Kerr modes with hopping on an infinite comb

The a are boson annihilation operators, with no limit on the numbers n = a†a. H is the sum of h over all shifts of the site numbers by multiples of 2. Enclose the ground-state energy per cell, e₀, for
  (a) h = −8a₂†a₂ + a₁†²a₁² + 2a₂†²a₂² − (2a₂†a₁ + 6a₃†a₁ + h.c.)
  (b) h = −8a₁†a₁ − 4a₂†a₂ + a₁†²a₁² + a₂†²a₂² − (a₂†a₁ + 4a₃†a₁ + h.c.)
  (c) h = a₁†a₁ + a₂†a₂ + a₁†²a₁² + a₂†²a₂² − (6a₂†a₁ + 4a₃†a₁ + h.c.)
  (d) h = a₁†²a₁² + a₂†²a₂² − (4a₂†a₁ + 4a₃†a₁ + h.c.)

Bounds are rounded outwards (lower ones down, upper ones up). Percentages come from the rounded numbers as printed.

(a) With |A|² = A†A, put each term that changes the n's into a square:
  (1/3)|2a₁ − 3a₂|² = (4/3)a₁†a₁ + 3a₂†a₂ − (2a₂†a₁ + h.c.)
  6|a₁ − a₃|² = 6a₁†a₁ + 6a₃†a₃ − (6a₃†a₁ + h.c.)
Since a†²a² = n(n − 1), what is left, up to shifts, is a function of each whole number n:
  n₁(n₁ − 1) − (40/3)n₁ ≥ −154/3, at n₁ = 7
  2n₂(n₂ − 1) − 11n₂ ≥ −21, at n₂ = 3
The squares are nonnegative, so adding all this gives e₀ ≥ −217/3 ≥ −72.3334.

For an upper bound, take coherent states with α = (2.5, 1.5) in every cell, which replace each a and a† by its α. Then ⟨h⟩ = −8·2.25 + 39.0625 + 2·5.0625 − 4·3.75 − 12·6.25 = −58.8125.

Hence −72.3334 ≤ e₀ ≤ −58.8125, a gap of 23% of the trial energy's depth below the vacuum (at 0).

(b) Take
  (1/2)|a₁ − 2a₂|² = (1/2)a₁†a₁ + 2a₂†a₂ − (a₂†a₁ + h.c.)
  4|a₁ − a₃|² = 4a₁†a₁ + 4a₃†a₃ − (4a₃†a₁ + h.c.)
What is left, up to shifts, is
  n₁(n₁ − 1) − (33/2)n₁ ≥ −153/2, at n₁ = 9
  n₂(n₂ − 1) − 6n₂ ≥ −12, at n₂ = 3
So e₀ ≥ −177/2 = −88.5.

For an upper bound, take coherent states with α = (3, 1.5) in every cell. Then ⟨h⟩ = −8·9 − 4·2.25 + 81 + 5.0625 − 2·4.5 − 8·9 = −75.9375.

Hence −88.5 ≤ e₀ ≤ −75.9375, a gap of 17% of the trial energy's depth below the vacuum (at 0).

(c) Take
  (3/10)|4a₁ − 5a₂|² = (24/5)a₁†a₁ + (15/2)a₂†a₂ − (6a₂†a₁ + h.c.)
  4|a₁ − a₃|² = 4a₁†a₁ + 4a₃†a₃ − (4a₃†a₁ + h.c.)
What is left, up to shifts, is
  n₁(n₁ − 1) − (59/5)n₁ ≥ −204/5, at n₁ = 6
  n₂(n₂ − 1) − (13/2)n₂ ≥ −14, at n₂ = 4
So e₀ ≥ −274/5 = −54.8.

For an upper bound, take coherent states with α = (2.5, 2) in every cell. Then ⟨h⟩ = 6.25 + 4 + 39.0625 + 16 − 12·5 − 8·6.25 = −44.6875.

Hence −54.8 ≤ e₀ ≤ −44.6875, a gap of 23% of the trial energy's depth below the vacuum (at 0).

(d) Take
  (2/3)|2a₁ − 3a₂|² = (8/3)a₁†a₁ + 6a₂†a₂ − (4a₂†a₁ + h.c.)
  4|a₁ − a₃|² = 4a₁†a₁ + 4a₃†a₃ − (4a₃†a₁ + h.c.)
What is left, up to shifts, is
  n₁(n₁ − 1) − (32/3)n₁ ≥ −34, at n₁ = 6
  n₂(n₂ − 1) − 6n₂ ≥ −12, at n₂ = 3
So e₀ ≥ −46.

For an upper bound, take coherent states with α = (2.4, 1.6) in every cell. Then ⟨h⟩ = 33.1776 + 6.5536 − 8·3.84 − 8·5.76 = −37.0688.

Hence −46 ≤ e₀ ≤ −37.0688, a gap of 24% of the trial energy's depth below the vacuum (at 0).